A sum of squares for ten Majorana fermions with seven couplings

The γᵢ are Hermitian, with γᵢγⱼ + γⱼγᵢ = 2δᵢⱼ, and act on 32 states, of both fermion parities. A string is a Hermitian product such as iγ₁γ₂, and squares to 1. Enclose the lowest eigenvalue E₀ of
  (a) H = 2iγ₁γ₅ − 2iγ₁γ₉ − 2iγ₉γ₁₀ + γ₁γ₂γ₄γ₇ + γ₁γ₃γ₅γ₆ − 2γ₂γ₃γ₅γ₆ + γ₂γ₄γ₆γ₈
  (b) H = −4iγ₁γ₅ + 4iγ₁γ₉ + 4iγ₉γ₁₀ − 4γ₁γ₂γ₄γ₇ − γ₁γ₃γ₅γ₆ + 2γ₂γ₃γ₅γ₆ − 3γ₂γ₄γ₆γ₈

Bounds are rounded outwards (lower ones down, upper ones up). Unless stated otherwise, percentages come from the rounded numbers as printed.

(a) Giving each term its own lowest eigenvalue, E₀ ≥ −11. The aim is to write the energy as a constant plus squares A†A, whose means cannot be negative. Take
  A₁ = 2 + 2γ₂γ₄γ₆γ₈ − iγ₃γ₆
    A₁² = 9 + 8γ₂γ₄γ₆γ₈ − 4iγ₃γ₆
  A₂ = 3 + 2iγ₁γ₅ + γ₁γ₂γ₄γ₇ + γ₁γ₃γ₅γ₆ − 2γ₂γ₃γ₅γ₆ − γ₅γ₉
    A₂†A₂ = 20 + 12iγ₁γ₅ + 6γ₁γ₂γ₄γ₇ + 6γ₁γ₃γ₅γ₆ − 12γ₂γ₃γ₅γ₆ + 4iγ₃γ₆ − 4iγ₁γ₉ + 2γ₁γ₃γ₆γ₉ − 4γ₂γ₃γ₆γ₉
  A₃ = 8γ₉ + 4iγ₁ − 6iγ₁₀ + γ₁γ₃γ₆ − 2γ₂γ₃γ₆
    A₃†A₃ = 121 − 64iγ₁γ₉ − 96iγ₉γ₁₀ − 16γ₁γ₃γ₆γ₉ + 32γ₂γ₃γ₆γ₉ − 8iγ₃γ₆
Let W = 6A₁² + 8A₂†A₂ + A₃†A₃, and compare it with the energy term by term:
operator | coefficient in W | in 48H
iγ₁γ₅ | 8·12 = 96 | 96
iγ₁γ₉ | 8·(−4) − 64 = −96 | −96
iγ₉γ₁₀ | −96 | −96
γ₁γ₂γ₄γ₇ | 8·6 = 48 | 48
γ₁γ₃γ₅γ₆ | 8·6 = 48 | 48
γ₂γ₃γ₅γ₆ | 8·(−12) = −96 | −96
γ₂γ₄γ₆γ₈ | 6·8 = 48 | 48
iγ₃γ₆ | 6·(−4) + 8·4 − 8 = 0 | 0
γ₁γ₃γ₆γ₉ | 8·2 − 16 = 0 | 0
γ₂γ₃γ₆γ₉ | 8·(−4) + 32 = 0 | 0
1 | 6·9 + 8·20 + 121 = 335 | 0
So 48H = W − 335. As ⟨W⟩ ≥ 0, E₀ ≥ −335/48 ≥ −6.9792.

For an upper bound, start from the uniform mixture with γ₂γ₃γ₅γ₆ = iγ₁γ₉ = 1, γ₂γ₄γ₆γ₈ = −1. With c = cos θ and s = sin θ, U = exp(iθG/2) has U†PU = cP + i·sPG if P anticommutes with G. Apply U in turn for
  G = iγ₁γ₁₀, c₁ = 21/29, s₁ = −20/29
  G = γ₁γ₂γ₃γ₆, c₂ = 15/17, s₂ = −8/17
  G = iγ₁γ₃γ₄γ₅γ₆γ₇, c₃ = 24/25, s₃ = 7/25
  G = iγ₁γ₂γ₃γ₄γ₅γ₈, c₄ = 24/25, s₄ = 7/25
Only products of the fixed strings have nonzero means in the starting state, so ⟨iγ₁γ₅⟩ = s₂ = −8/17, ⟨iγ₁γ₉⟩ = c₁c₂c₃c₄ = 36288/61625, ⟨iγ₉γ₁₀⟩ = −s₁ = 20/29, ⟨γ₁γ₂γ₄γ₇⟩ = −c₂s₃c₄ = −504/2125, ⟨γ₁γ₃γ₅γ₆⟩ = −s₄ = −7/25, ⟨γ₂γ₃γ₅γ₆⟩ = c₂c₃c₄ = 1728/2125, ⟨γ₂γ₄γ₆γ₈⟩ = −c₄ = −24/25. This gives ⟨H⟩ = 2·(−8/17) − 2·(36288/61625) − 2·(20/29) − 504/2125 − 7/25 − 2·(1728/2125) − 24/25 ≤ −6.6017.

Hence −6.9792 ≤ E₀ ≤ −6.6017, a gap of 5.7% of the trial energy's depth below the spectrum's mean (at 0). Numerically (uncertified) E₀ ≈ −6.8198, so the upper bound has 58% of the slack. Of the unrounded lower bound's slack in the ground state, in shares rounded to add up, the squares in turn hold 14%, 64%, 22%.

(b) Term by term, E₀ ≥ −22. Take
  A₁ = 3 − γ₁γ₃γ₅γ₆ − 3γ₂γ₄γ₆γ₈
    A₁² = 19 − 6γ₁γ₃γ₅γ₆ − 18γ₂γ₄γ₆γ₈
  A₂ = 8 − 6iγ₁γ₅ + 3iγ₁γ₉ − 6γ₁γ₂γ₄γ₇ − 2iγ₁γ₂γ₃γ₆ − 2γ₁γ₃γ₄γ₅γ₆γ₇
    A₂†A₂ = 153 − 96iγ₁γ₅ + 48iγ₁γ₉ − 96γ₁γ₂γ₄γ₇ + 48γ₂γ₃γ₅γ₆ + 12γ₂γ₃γ₆γ₉ − 12iγ₃γ₄γ₅γ₆γ₇γ₉
  A₃ = 4 + 9iγ₁γ₉ − 8γ₁γ₁₀ + iγ₁γ₂γ₃γ₆ + γ₁γ₃γ₄γ₅γ₆γ₇
    A₃†A₃ = 163 + 72iγ₁γ₉ + 144iγ₉γ₁₀ − 18γ₂γ₃γ₆γ₉ + 18iγ₃γ₄γ₅γ₆γ₇γ₉
Let W = 12A₁² + 3A₂†A₂ + 2A₃†A₃:
operator | in W | in 72H
iγ₁γ₅ | 3·(−96) = −288 | −288
iγ₁γ₉ | 3·48 + 2·72 = 288 | 288
iγ₉γ₁₀ | 2·144 = 288 | 288
γ₁γ₂γ₄γ₇ | 3·(−96) = −288 | −288
γ₁γ₃γ₅γ₆ | 12·(−6) = −72 | −72
γ₂γ₃γ₅γ₆ | 3·48 = 144 | 144
γ₂γ₄γ₆γ₈ | 12·(−18) = −216 | −216
γ₂γ₃γ₆γ₉ | 3·12 + 2·(−18) = 0 | 0
iγ₃γ₄γ₅γ₆γ₇γ₉ | 3·(−12) + 2·18 = 0 | 0
1 | 12·19 + 3·153 + 2·163 = 1013 | 0
So 72H = W − 1013. Thus E₀ ≥ −1013/72 ≥ −14.0695.

For an upper bound, start from the uniform mixture with iγ₁γ₅ = γ₂γ₄γ₆γ₈ = 1, iγ₉γ₁₀ = −1. Apply U in turn for
  G = γ₂γ₄γ₅γ₇, c₁ = 21/29, s₁ = 20/29
  G = iγ₁γ₁₀, c₂ = 12/13, s₂ = 5/13
  G = γ₁γ₂γ₃γ₆, c₃ = 24/25, s₃ = 7/25
Then ⟨iγ₁γ₅⟩ = c₁c₂c₃ = 6048/9425, ⟨iγ₁γ₉⟩ = −s₂c₃ = −24/65, ⟨iγ₉γ₁₀⟩ = −c₂ = −12/13, ⟨γ₁γ₂γ₄γ₇⟩ = s₁c₂ = 240/377, ⟨γ₁γ₃γ₅γ₆⟩ = 0, ⟨γ₂γ₃γ₅γ₆⟩ = −c₁c₂s₃ = −1764/9425, ⟨γ₂γ₄γ₆γ₈⟩ = 1. This gives ⟨H⟩ = −4·(6048/9425) + 4·(−24/65) + 4·(−12/13) − 4·(240/377) + 2·(−1764/9425) − 3 ≤ −13.6567.

Hence −14.0695 ≤ E₀ ≤ −13.6567, a gap of 3.0% of the trial energy's depth below the spectrum's mean (at 0). Numerically E₀ ≈ −13.9808, so the upper bound has 79% of the slack. The squares hold 62%, 34%, 4%.